H₄³⁺ as a rhombus: a lower bound from the local energy, built term by term

An electron moves around these fixed nuclei, with positions (x, y, z) in bohr:
  1: charge 1 at (1.39, 0, 0)
  2: charge 1 at (−1.39, 0, 0)
  3: charge 1 at (0, 0.8, 0)
  4: charge 1 at (0, −0.8, 0)
E is the ground-state energy. In atomic units, without the constant repulsion between the nuclei, H = −∇²/2 + V, where V is the sum over the nuclei of −(charge)/(distance from the nucleus). Write Δ for ∇².
A variational calculation with many Gaussians gives E ≈ −2.5743 (computed). The task is to prove a lower bound without a basis set.

Terms that are alike share a coefficient, and are written as sums:
  Σ is over all the nuclei
  Σ_A is over nuclei 1 and 2
  Σ_B is over nuclei 3 and 4
  Σ_K is over the pairs (1, 3), (1, 4), (2, 3) and (2, 4), 1.6 apart
  Σ_L is over the pair (3, 4), 1.6 apart
  Σ_T is over the triples (1, 3, 4) and (2, 3, 4)
Inside a sum, a, b and d are the electron's distances from the first, second and third nucleus. So |∇a| = 1 and Δa = 2/a, and c = ∇a·∇b is the cosine of the angle between the directions to the two nuclei. Also r² = x² + y² + z².

The local energy of φ = exp(−S) is
  W = Hφ/φ = V + ΔS/2 − |∇S|²/2.
For any state ψ, integration by parts gives ⟨ψ|H − W|ψ⟩ = ∫|∇ψ − ψ∇φ/φ|²/2 ≥ 0, so E ≥ inf W (Barta's inequality). Here S must be finite inside the region. It may have cusps, but no kink across a surface, which would add a delta function to W. W is concave in the coefficients of S, so optimizing them is a convex problem with one constraint for each configuration, and only a few constraints are active. Adding a multiple of f to S changes W at the rate Δf/2 − ∇S·∇f. It can raise the best bound by at most its coefficient times the sum of these rates, weighted by the active constraints' Lagrange multipliers. Limits are for ε → 0⁺. Where W diverges, the constraint is that its leading coefficient is not negative, and the rates are those of that coefficient. The rates use the printed coefficients. Multipliers and optimized values are only computed. The multipliers add up to 1, apart from those where W diverges, and negligible ones are left out. “Proved” means that W ≥ the bound was verified for all configurations by interval arithmetic on boxes, with 1/r as a coordinate far away, and with each pole bounded through its coefficient. Proved bounds are rounded down, and the gaps and their percentages come from the bounds and E as printed.

Start with S = α Σ_A(a) + β Σ_B(a), a product of orbitals on all the nuclei. W's poles at the nuclei must not be negative, so α ≥ 1 and β ≥ 1. But far away all the ∇a are parallel, so |∇S|² tends to at least 16, and the best bound is only −8. S needs each cusp only near its own nucleus.

Each new term comes from a scan of simple ones, with additive constants sized from the variational calculation. Every candidate in turn is added, with all the coefficients roughly optimized, and one is picked by how close its bound comes to the computed E, with a penalty for a long formula. The other candidates shown are sampled afterwards, favouring those that gain, but leaving out any that beat it or nearly tie. Pairs of the candidates shown are tried too, though some may be skipped. A pair is kept only if it looks clearly better than those tried that include the term picked and have no tiny coefficient. The search also tries dropping a term that it added earlier, or changing any additive constant in it. These tries are reported only when they are adopted.

Round 1. About 130 candidates are tried for a term γf, including these:
  f = ln(0.7 Σ_A(exp(−a)) + Σ_B(exp(−a))).
  f = Σ_K(ab/(a + b)), Δf = Σ_K(2a/(b(a + b)) + 2b/(a(a + b)) + 2c/(a + b) − 2a(2 + c)/(a + b)² − 2b(2 + c)/(a + b)² + 4ab(1 + c)/(a + b)³).
  f = ln(2 Σ_A(exp(−a)) + Σ_B(exp(−a))).
  f = Σ_K(a/(1 + b)), Δf = Σ_K(2/(a(1 + b)) − 2a/(b(1 + b)²) − 2c/(1 + b)² + 2a/(1 + b)³).
With all the coefficients optimized again:
  f | best γ | bound
  ln(0.7 Σ_A(exp(−a)) + Σ_B(exp(−a))) | −1.4 | −2.65
  Σ_K(ab/(a + b)) | 0.74 | −2.93
  ln(2 Σ_A(exp(−a)) + Σ_B(exp(−a))) | −1.5 | −2.74
  Σ_K(a/(1 + b)) | −0.88 | −3.13
Keep ln(0.7 Σ_A(exp(−a)) + Σ_B(exp(−a))), so that S = α Σ_A(a) + β Σ_B(a) + γ ln(0.7 Σ_A(exp(−a)) + Σ_B(exp(−a))).
With γ = −1.41, β = 0.08 and α = 0.18, E ≥ −2.654 is proved, which leaves a gap of 0.080 to the computed E.
At the optimum, the active constraints are:
  (1) (0, 0, 0.66), 1.0 from nuclei 3 and 4: multiplier 0.7
  (2) (1.75, 0, 0), 0.36 from nucleus 1: multiplier 0.16
  (3) (0, 1.15, 0), 0.35 from nucleus 3: multiplier 0.14

Round 2. About 120 candidates are tried for a term δf, including these:
  f = Σ_L(ln(a + b)), Δf = Σ_L(2/(a(a + b)) + 2/(b(a + b)) − 2(1 + c)/(a + b)²).
  f = Σ_T(abd/(a + b + d)³).
  f = √(1 + r²), Δf = 3/√(1 + r²) − r²/((1 + r²)√(1 + r²)).
  f = ln(Σ(1/(2 + a))), for which, with m for the sum, ∇m = Σ((−1/(2 + a)²)∇a), Δm = Σ(2/(2 + a)³ − 2/(a(2 + a)²)) and Δf = Δm/m − |∇m|²/m².
  f = y²/(1 + r²)², Δf = 2/(1 + r²)² − 28y²/(1 + r²)³ + 24r²y²/(1 + r²)⁴.
With all the coefficients optimized again:
  f | rates at (1), (2), (3) | weighted sum | best δ | bound
  Σ_L(ln(a + b)) | 0.087, −0.73, −0.38 | −0.11 | −0.033 | −2.649
  Σ_T(abd/(a + b + d)³) | −0.046, 0.0022, 0.027 | −0.028 | −0.30 | −2.644
  √(1 + r²) | 0.54, −1.1, −0.48 | 0.13 | 0.40 | −2.619
  ln(Σ(1/(2 + a))) | 0.0053, 0.10, 0.017 | 0.022 | 1.1 | −2.630
  y²/(1 + r²)² | 0.49, 0.061, −0.47 | 0.29 | 0.055 | −2.640
Keep √(1 + r²), so that S = α Σ_A(a) + β Σ_B(a) + γ ln(0.7 Σ_A(exp(−a)) + Σ_B(exp(−a))) + δ√(1 + r²).
With δ = 0.4, γ = −1.6, β = −0.076 and α = 0.043, E ≥ −2.62 is proved, which leaves a gap of 0.046.
At the optimum, the active constraints are:
  (1) (0.65, 0, 0.76), 1.1 from nucleus 1: multiplier 0.86
  (2) (0, 1, 0), 0.20 from nucleus 3: multiplier 0.12
  (3) (1.66, 0, 0), 0.27 from nucleus 1: multiplier 0.02

Round 3. About 110 candidates are tried for a term ηf, including these:
  f = Σ_L((a − b)²/(a + b)²), Δf = Σ_L(4(a − b)/(a(a + b)²) − 4(a − b)/(b(a + b)²) + 4(1 − c)/(a + b)² − 4(a − b)²/(a(a + b)³) − 4(a − b)²/(b(a + b)³) + 12(1 + c)(a − b)²/(a + b)⁴).
  f = ln(Σ(exp(−2a))), for which, with m for the sum, ∇m = Σ((−2 exp(−2a))∇a), Δm = Σ((4 − 4/a) exp(−2a)) and Δf = Δm/m − |∇m|²/m².
  f = Σ_K(a/(3 + b)), Δf = Σ_K(2/(a(3 + b)) − 2a/(b(3 + b)²) − 2c/(3 + b)² + 2a/(3 + b)³).
  f = Σ_L(ab/(0.3 + a + b)), Δf = Σ_L(2a/(b(0.3 + a + b)) + 2b/(a(0.3 + a + b)) + 2c/(0.3 + a + b) − 2a(2 + c)/(0.3 + a + b)² − 2b(2 + c)/(0.3 + a + b)² + 4ab(1 + c)/(0.3 + a + b)³).
  f = Σ_K(ln(0.3 + ab)), Δf = Σ_K(2a/(b(0.3 + ab)) + 2b/(a(0.3 + ab)) + 2c/(0.3 + ab) − a²/(0.3 + ab)² − b²/(0.3 + ab)² − 2abc/(0.3 + ab)²).
  f = Σ_L(ln(a² + b²)), Δf = Σ_L(12/(a² + b²) − 4a²/(a² + b²)² − 4b²/(a² + b²)² − 8abc/(a² + b²)²).
  f = ln(0.7 Σ_A(exp(−2a)) + Σ_B(exp(−2a))).
With all the coefficients optimized again:
  f | rates at (1), (2), (3) | weighted sum | best η | bound
  Σ_L((a − b)²/(a + b)²) | 0.24, −3.1, 0.056 | −0.16 | −0.015 | −2.618
  ln(Σ(exp(−2a))) | 0.99, −5.6, −3.2 | 0.12 | 0.051 | −2.615
  Σ_K(a/(3 + b)) | 0.082, −1.4, 0.37 | −0.090 | −0.37 | −2.595
  Σ_L(ab/(0.3 + a + b)) | −0.20, 2.2, −0.60 | 0.08 | 0.31 | −2.600
  Σ_K(ln(0.3 + ab)) | −1.6, 9.3, 0.85 | −0.24 | no gain (meaning under about 1% of what is left to gain)
  Σ_L(ln(a² + b²)) | −0.33, −0.92, −1.4 | −0.42 | −0.055 | −2.600
  ln(0.7 Σ_A(exp(−2a)) + Σ_B(exp(−2a))) | 1.07, −5.82, −3.02 | 0.16 | 0.051 | −2.611
Keep Σ_K(a/(3 + b)), so that S = α Σ_A(a) + β Σ_B(a) + γ ln(0.7 Σ_A(exp(−a)) + Σ_B(exp(−a))) + δ√(1 + r²) + η Σ_K(a/(3 + b)).
With η = −0.37, δ = 0.4, γ = −1.54, β = −0.158 and α = 0.275, E ≥ −2.596 is proved, which leaves a gap of 0.022.
At the optimum, the active constraints are:
  (1) (0.56, 0.55, 0), 0.61 from nucleus 3: multiplier 0.47
  (2) (0.42, 0, 0.86), 1.2 from nuclei 3 and 4: multiplier 0.25
  (3) (2.1, 0, 0), 0.71 from nucleus 1: multiplier 0.15
  (4) (0, 1.2, 0), 0.40 from nucleus 3: multiplier 0.13

Round 4. About 100 candidates are tried for a term ζf, including these:
  f = Σ_K(ab/(0.3 + a + b)), Δf = Σ_K(2a/(b(0.3 + a + b)) + 2b/(a(0.3 + a + b)) + 2c/(0.3 + a + b) − 2a(2 + c)/(0.3 + a + b)² − 2b(2 + c)/(0.3 + a + b)² + 4ab(1 + c)/(0.3 + a + b)³).
  f = Σ_K(ln(a² + b²)), Δf = Σ_K(12/(a² + b²) − 4a²/(a² + b²)² − 4b²/(a² + b²)² − 8abc/(a² + b²)²).
  f = Σ_A(ln(0.3 + a²)), Δf = Σ_A(6/(0.3 + a²) − 4a²/(0.3 + a²)²).
  f = Σ_K(1/(a² + b²)), Δf = Σ_K(−12/(a² + b²)² + 8a²/(a² + b²)³ + 8b²/(a² + b²)³ + 16abc/(a² + b²)³).
  f = z²/(0.3 + r²), Δf = 2/(0.3 + r²) − 14z²/(0.3 + r²)² + 8r²z²/(0.3 + r²)³.
With all the coefficients optimized again:
  f | rates at (1), (2), (3), (4) | weighted sum | best ζ | bound
  Σ_K(ab/(0.3 + a + b)) | 0.83, −0.62, −2.4, −0.36 | −0.17 | −0.053 | −2.5906
  Σ_K(ln(a² + b²)) | 4.6, −1.2, −5.1, −3.4 | 0.66 | 0.016 | −2.5897
  Σ_A(ln(0.3 + a²)) | 1.23, −0.608, −2.26, −1.60 | −0.12 | −0.027 | −2.5937
  Σ_K(1/(a² + b²)) | −2.7, 0.90, 0.87, 1.2 | −0.76 | −0.012 | −2.5922
  z²/(0.3 + r²) | 1.1, −1.7, 0.21, 0.57 | 0.20 | 0.0046 | −2.5948
Keep Σ_K(ln(a² + b²)), so that S = α Σ_A(a) + β Σ_B(a) + γ ln(0.7 Σ_A(exp(−a)) + Σ_B(exp(−a))) + δ√(1 + r²) + η Σ_K(a/(3 + b)) + ζ Σ_K(ln(a² + b²)).
With ζ = 0.016, η = −0.63, δ = 0.5, γ = −1.534, β = −0.242 and α = 0.342, E ≥ −2.5905 is proved, which leaves a gap of 0.016.
At the optimum, the active constraints are:
  (1) (0.6, 0, 0.78), 1.1 from nucleus 1: multiplier 0.51
  (2) (0.38, 0.67, 0), 0.40 from nucleus 3: multiplier 0.32
  (3) (1.9, 0, 0), 0.51 from nucleus 1: multiplier 0.15
  (4) (6.6, 0, 0), 5.2 from nucleus 1: multiplier 0.02

Round 5. About 90 candidates are tried for a term κf, including these:
  f = Σ_L(1/(a² + b²)), Δf = Σ_L(−12/(a² + b²)² + 8a²/(a² + b²)³ + 8b²/(a² + b²)³ + 16abc/(a² + b²)³).
  f = Σ_T(1/(a + b + d)).
  f = y²/(3 + r²)², Δf = 2/(3 + r²)² − 28y²/(3 + r²)³ + 24r²y²/(3 + r²)⁴.
  f = Σ_L(ln(a² + b²)).
  f = 1/Σ(a), for which, with m for the sum, ∇m = Σ((1)∇a), Δm = Σ(2/a) and Δf = 2|∇m|²/m³ − Δm/m².
  f = Σ_K(a/(a + b)), Δf = Σ_K(2/(a(a + b)) − 2(2 + c)/(a + b)² − 2a/(b(a + b)²) + 4a(1 + c)/(a + b)³).
With all the coefficients optimized again:
  f | rates at (1), (2), (3), (4) | weighted sum | best κ | bound
  Σ_L(1/(a² + b²)) | 0.34, 0.031, 0.21, 0.0075 | 0.21 | 0.028 | −2.5862
  Σ_T(1/(a + b + d)) | 0.16, −0.28, 0.29, 0.033 | 0.036 | 0.035 | −2.5888
  y²/(3 + r²)² | 0.063, −0.057, 0.023, 0.00046 | 0.017 | 0.032 | −2.5893
  Σ_L(ln(a² + b²)) | −0.34, 0.70, −1.4, −0.62 | −0.17 | −0.041 | −2.5866
  1/Σ(a) | 0.041, −0.078, 0.095, 0.012 | 0.010 | 0.14 | −2.5887
  Σ_K(a/(a + b)) | 0.25, −0.92, −0.026, −0.018 | −0.17 | −0.010 | −2.5884
Keep Σ_L(1/(a² + b²)), so that S = α Σ_A(a) + β Σ_B(a) + γ ln(0.7 Σ_A(exp(−a)) + Σ_B(exp(−a))) + δ√(1 + r²) + η Σ_K(a/(3 + b)) + ζ Σ_K(ln(a² + b²)) + κ Σ_L(1/(a² + b²)).
With κ = 0.028, ζ = 0.015, η = −0.58, δ = 0.56, γ = −1.58, β = −0.254 and α = 0.296, E ≥ −2.5866 is proved, which leaves a gap of 0.012.

In all, S = 0.296 Σ_A(a) − 0.254 Σ_B(a) − 1.58 ln(0.7 Σ_A(exp(−a)) + Σ_B(exp(−a))) + 0.56√(1 + r²) − 0.58 Σ_K(a/(3 + b)) + 0.015 Σ_K(ln(a² + b²)) + 0.028 Σ_L(1/(a² + b²))
gives E ≥ −2.5866. The gap is 0.48% of the binding energy, −E.